Cutting benzophenone into fragments: lower bounds in the Hubbard model

The molecule is C₁₃H₁₀O, with the SMILES O=C(c1ccccc1)c1ccccc1. Its 14 heavy atoms, numbered in that order, have one π orbital each, and the 15 bonds are 1–2–…–8, 9–10–11–12–13–14, 2–9, 3–8 and 9–14. The Hamiltonian is H = −t Σ hᵢⱼ + Σ εᵢnᵢ + U Σ nᵢ↑nᵢ↓, where hᵢⱼ = Σσ (c†ᵢσ cⱼσ + h.c.) hops along a bond. Here t = 1 and U = 4, so energies are in units of t. The site energy εᵢ is −1 on oxygen 1, and 0 elsewhere.

We bound E₀, the lowest energy of this finite lattice model with 14 π electrons, using interacting pieces of at most six atoms.

Bounds are rounded outwards (lower ones down, upper ones up). Gaps and percentages come from the printed numbers.

From above, the best determinant found, which breaks spin symmetry with |n↑ − n↓| up to 0.86, gives −7.997 and a matrix-product state of bond dimension 200 gives E₀ ≤ −9.776, with a hopping energy of −15.0. For a lower bound, put xᵢ = nᵢ − 1 and qᵢ = xᵢ²/2. Since Σxᵢ = 0, the on-site terms equal 4Σqᵢ − x₁ − 1, and any multiple μΣxᵢ can be subtracted. If H is cut into pieces, E₀ is at least the sum of their lowest eigenvalues, each taken over all electron numbers N and spins S (Anderson's bound).

Start with the bonds. Each term is shared equally among those of the 15 pieces that contain it. Here μ = −1.2, which leaves a constant of −1. Like pieces share a row.

piece | how many | N, S | energy ≥
−h₁₂ + 4q₁ + (4/3)q₂ + 0.2x₁ + 0.4x₂ | 1 | 2, 0 | −1.073
−h₂₃ + (4/3)(q₂ + q₃) + 0.4(x₂ + x₃) | 2 | 2, 0 | −1.442
−h₃₄ + (4/3)q₃ + 2q₄ + 0.4x₃ + 0.6x₄ | 4 | 2, 0 | −1.338
−h₄₅ + 2(q₄ + q₅) + 0.6(x₄ + x₅) | 8 | 2, 0 | −1.237

So E₀ ≥ −1 − 1.073 − 2×1.442 − 4×1.338 − 8×1.237 = −20.205. The pieces' ground states disagree: ⟨q₂⟩ is 0.112 in {1, 2} but 0.171 in {2, 9} (the symmetry-averaged trial state has 0.123). Moving a little of a term to the piece where it contributes the higher energy raises the sum.

The next table tunes the shares, then adds a free-electron piece that spans the whole graph (its minimum is −Σ|one-electron levels|), and then lets overlapping pieces trade terms Sᵢ·Sⱼ, xᵢxⱼ and longer hops that cancel in the sum. Each entry has its own tuned μ. A piece that lies inside a larger one is dropped. A linking piece is a bond that those rings miss, with its neighbours if that makes at most six.

pieces | how many | atoms in each | equal | tuned | free piece | trades | gap/hopping energy | seconds
bonds | 15 | 2 | −20.194 | −20.113 | −16.242 | −16.242 | 43% | 1
stars (an atom and its neighbours) | 13 | 3–4 | −12.685 | −11.357 | −11.357 | −11.249 | 9.8% | 2.2
connected triples | 19 | 3 | −13.588 | −12.426 | −12.311 | −12.278 | 17% | 2.8
hexagons with linking pieces | 4 | 6 | −10.892 | −10.261 | −10.261 | −10.163 | 2.6% | 11
connected sets of four | 27 | 4 | −13.518 | −10.948 | −10.948 | −10.667 | 5.9% | 6.9
bonds with all their neighbours | 14 | 4–6 | −12.486 | −10.788 | −10.788 | −10.528 | 5.0% | 11

For the hexagons with linking pieces, the three steps remove 57%, 0% and 9% of the equal shares' gap.

Here is a whole certificate on the hexagons with linking pieces, with the shares from the column “tuned” rounded. Here μ = −0.4, which leaves a constant of −1. Copies are images under the symmetries of H. A piece's slack is its mean in the symmetry-averaged trial state less its bound.

piece | copies | N, S | energy ≥ | slack
−0.5(h₁₂ + h₃₄ + h₃₈) − 0.7h₂₃ − 0.3h₂₉ + 2(q₁ + q₂) + 3.8q₃ + 0.2(q₄ + q₈) − 0.1q₉ − 0.3x₁ + 0.2x₂ | 2 | 6, 0 | −1.537 | 0.170
−0.5(h₃₄ + h₃₈) − (h₄₅ + h₅₆ + h₆₇ + h₇₈) + 0.3q₃ + 3.8(q₄ + q₈) + 4(q₅ + q₆ + q₇) + 0.4(x₃ + x₄ + x₅ + x₆ + x₇ + x₈) | 2 | 6, 0 | −3.101 | 0.080

So E₀ ≥ −1 − 2×1.537 − 2×3.101 = −10.276. The slacks of all copies add up to 0.500, which is this certificate's gap, and 68% of that lies in the piece on {1, 2, 3, 4, 8, 9} and its image. The best entry in the table of all the cuts gives −10.163 ≤ E₀ ≤ −9.776.